The order of levels in a quadratic-plus-quartic potential in three dimensions

(a) A particle in three dimensions has H = −∇² + V with V = r⁴/2 + r² (ħ²/2m = 1). Let E(n, ℓ) be the level with n radial nodes and angular momentum ℓ ≥ 0. Place E(1, 2) among the nodeless levels E(0, ℓ).
(b) As in (a), with V = 9r⁴ + r².

Bounds are rounded outwards (lower ones down, upper ones up). Percentages come from the rounded numbers as printed.

(a) Sector ℓ = 2. Writing ψ = r²Yf(r), with Y a spherical harmonic, makes f a radial function in 7 dimensions, with ∇²f = f″ + 6f′/r and weight r⁶. The harmonic potential V₀ = 4r² has levels eₙ = 2(4n + 7). Since
  V − V₀ + 9/2 = r⁴/2 − 3r² + 9/2 = (1/2)(r² − 3)² ≥ 0
min–max gives E(1, 2) ≥ 22 − 9/2 = 35/2.

Take φ = e^(−r²) and the orthogonal χ = (r² − 7/4)φ. Matrix elements are taken as (g, Hh) = ∫(g′h′ + Vgh). Averaging over the normalized φ², ⟨rⁿ⁺²⟩/⟨rⁿ⟩ = (n + 7)/4, so ⟨r²⟩ = 7/4, ⟨r⁴⟩ = 63/16, ⟨r⁶⟩ = 693/64 and ⟨r⁸⟩ = 9009/256. Then
  (φ, Hφ) = ⟨r⁴/2 + 5r²⟩ = 63/32 + 35/4 = 343/32
  (φ, Hχ) = ⟨r⁶/2 + 33r⁴/8 − 51r²/4⟩ = 693/128 + 2079/128 − 357/16 = −21/32
  (χ, Hχ) = ⟨r⁸/2 + 13r⁶/4 − 767r⁴/32 + 533r²/16⟩ = 9009/512 + 9009/256 − 48321/512 + 3731/64 = 4277/256
  ‖χ‖² = ⟨r⁴ − 7r²/2 + 49/16⟩ = 63/16 − 49/8 + 49/16 = 7/8
The Ritz values solve (E − 343/32)(E − 611/32) = 63/128, so E(0, 2) ≤ 477/32 − √((67/16)² + 63/128) < 10.67 and E(1, 2) ≤ 477/32 + √((67/16)² + 63/128) < 19.16.

Sector ℓ = 3, where ψ = r³f(r) times a harmonic and the weight is r⁸. The state f = e^(−ar²/2) has ⟨rⁿ⁺²⟩/⟨rⁿ⟩ = (n + 9)/(2a), and kinetic energy 9a/2. So ⟨H⟩ = 9a/2 + 99/(8a²) + 9/(2a), which has a minimum near a = 1.95, and a = 2 gives E(0, 3) ≤ 9 + 99/32 + 9/4 = 459/32 < 14.35.

Sector ℓ = 5, where ψ = r⁵f(r) times a harmonic and the weight is r¹². Here H ≥ inf U with U = V + div W − W² and div W = W′ + 12W/r. For W = 2r,
  div W = 26 and W² = 4r²
  U = r⁴/2 − 3r² + 26
  U − 43/2 = r⁴/2 − 3r² + 9/2 = (1/2)(r² − 3)² ≥ 0
so E(0, 5) ≥ 43/2 = 21.5.

So E(0, 3) < E(1, 2) < E(0, 5), with 17.50 ≤ E(1, 2) ≤ 19.16, a width of 20% of its numerical height above E(0, 2). These bounds don't place E(0, 4). Numerically (uncertified), E(1, 2) ≈ 19.036, E(0, 2) ≈ 10.631, E(0, 3) ≈ 14.293, E(0, 4) ≈ 18.160 and E(0, 5) ≈ 22.212.

(b) Sector ℓ = 2. Writing ψ = r²Yf(r), with Y a spherical harmonic, makes f a radial function in 7 dimensions, with ∇²f = f″ + 6f′/r and weight r⁶. Let ξ = P exp(−∫W dr) have one node. States that vanish at ξ's node form a subspace of codimension one, on which Barta's argument works on each side, so E(1, 2) ≥ inf U with U = Hξ/ξ = V + div W − W² + (2WP′ − ∇²P)/P and div W = W′ + 6W/r. W is chosen to cancel the pole, and primes mean d/dr. Take P = r² − 3/4 and W = 14r/3. Then
  2WP′ − ∇²P = 56r²/3 − 14 = (56/3)(r² − 3/4)
  V + div W − W² = 9r⁴ − 187r²/9 + 98/3
  U = 9r⁴ − 187r²/9 + 154/3
  U − 118/3 = 9r⁴ − 187r²/9 + 12 = 9(r² − 187/162)² + 23/2916 ≥ 0
so E(1, 2) ≥ 118/3 > 39.33.

Take φ = r e^(−3r²) and the orthogonal χ = (r² − 3/4)φ. Averaging over the normalized φ², ⟨rⁿ⁺²⟩/⟨rⁿ⟩ = (n + 9)/12, so ⟨1/r²⟩ = 12/7, ⟨r²⟩ = 3/4, ⟨r⁴⟩ = 11/16, ⟨r⁶⟩ = 143/192 and ⟨r⁸⟩ = 715/768. Then
  (φ, Hφ) = ⟨9r⁴ + 37r² − 12 + 1/r²⟩ = 99/16 + 111/4 − 12 + 12/7 = 2649/112
  (φ, Hχ) = ⟨9r⁶ + 121r⁴/4 − 207r²/4 + 12 − 3/(4r²)⟩ = 429/64 + 1331/64 − 621/16 + 12 − 9/7 = −67/112
  (χ, Hχ) = ⟨9r⁸ + 47r⁶/2 − 1383r⁴/16 + 1053r²/16 − 45/4 + 9/(16r²)⟩ = 2145/256 + 6721/384 − 15213/256 + 3159/64 − 45/4 + 27/28 = 14863/2688
  ‖χ‖² = ⟨r⁴ − 3r²/2 + 9/16⟩ = 11/16 − 9/8 + 9/16 = 1/8
The Ritz values solve (E − 2649/112)(E − 14863/336) = 4489/1568, so E(0, 2) ≤ 11405/336 − √((247/24)² + 4489/1568) < 23.52 and E(1, 2) ≤ 11405/336 + √((247/24)² + 4489/1568) < 44.38.

Sector ℓ = 3, where ψ = r³f(r) times a harmonic and the weight is r⁸. The state f = e^(−ar²/2) has ⟨rⁿ⁺²⟩/⟨rⁿ⟩ = (n + 9)/(2a), and kinetic energy 9a/2. So ⟨H⟩ = 9a/2 + 891/(4a²) + 9/(2a), which has a minimum near a = 4.70, and a = 5 gives E(0, 3) ≤ 45/2 + 891/100 + 9/10 = 3231/100 = 32.31.

Sector ℓ = 5, where ψ = r⁵f(r) times a harmonic and the weight is r¹². Here H ≥ inf U with U = V + div W − W² and div W = W′ + 12W/r. For W = 5r,
  div W = 65 and W² = 25r²
  U = 9r⁴ − 24r² + 65
  U − 49 = 9r⁴ − 24r² + 16 = 9(r² − 4/3)² ≥ 0
so E(0, 5) ≥ 49.

So E(0, 3) < E(1, 2) < E(0, 5), with 39.33 ≤ E(1, 2) ≤ 44.38, a width of 24% of its numerical height above E(0, 2). These bounds don't place E(0, 4). Numerically (uncertified), E(1, 2) ≈ 43.987, E(0, 2) ≈ 23.367, E(0, 3) ≈ 32.019, E(0, 4) ≈ 41.277 and E(0, 5) ≈ 51.070.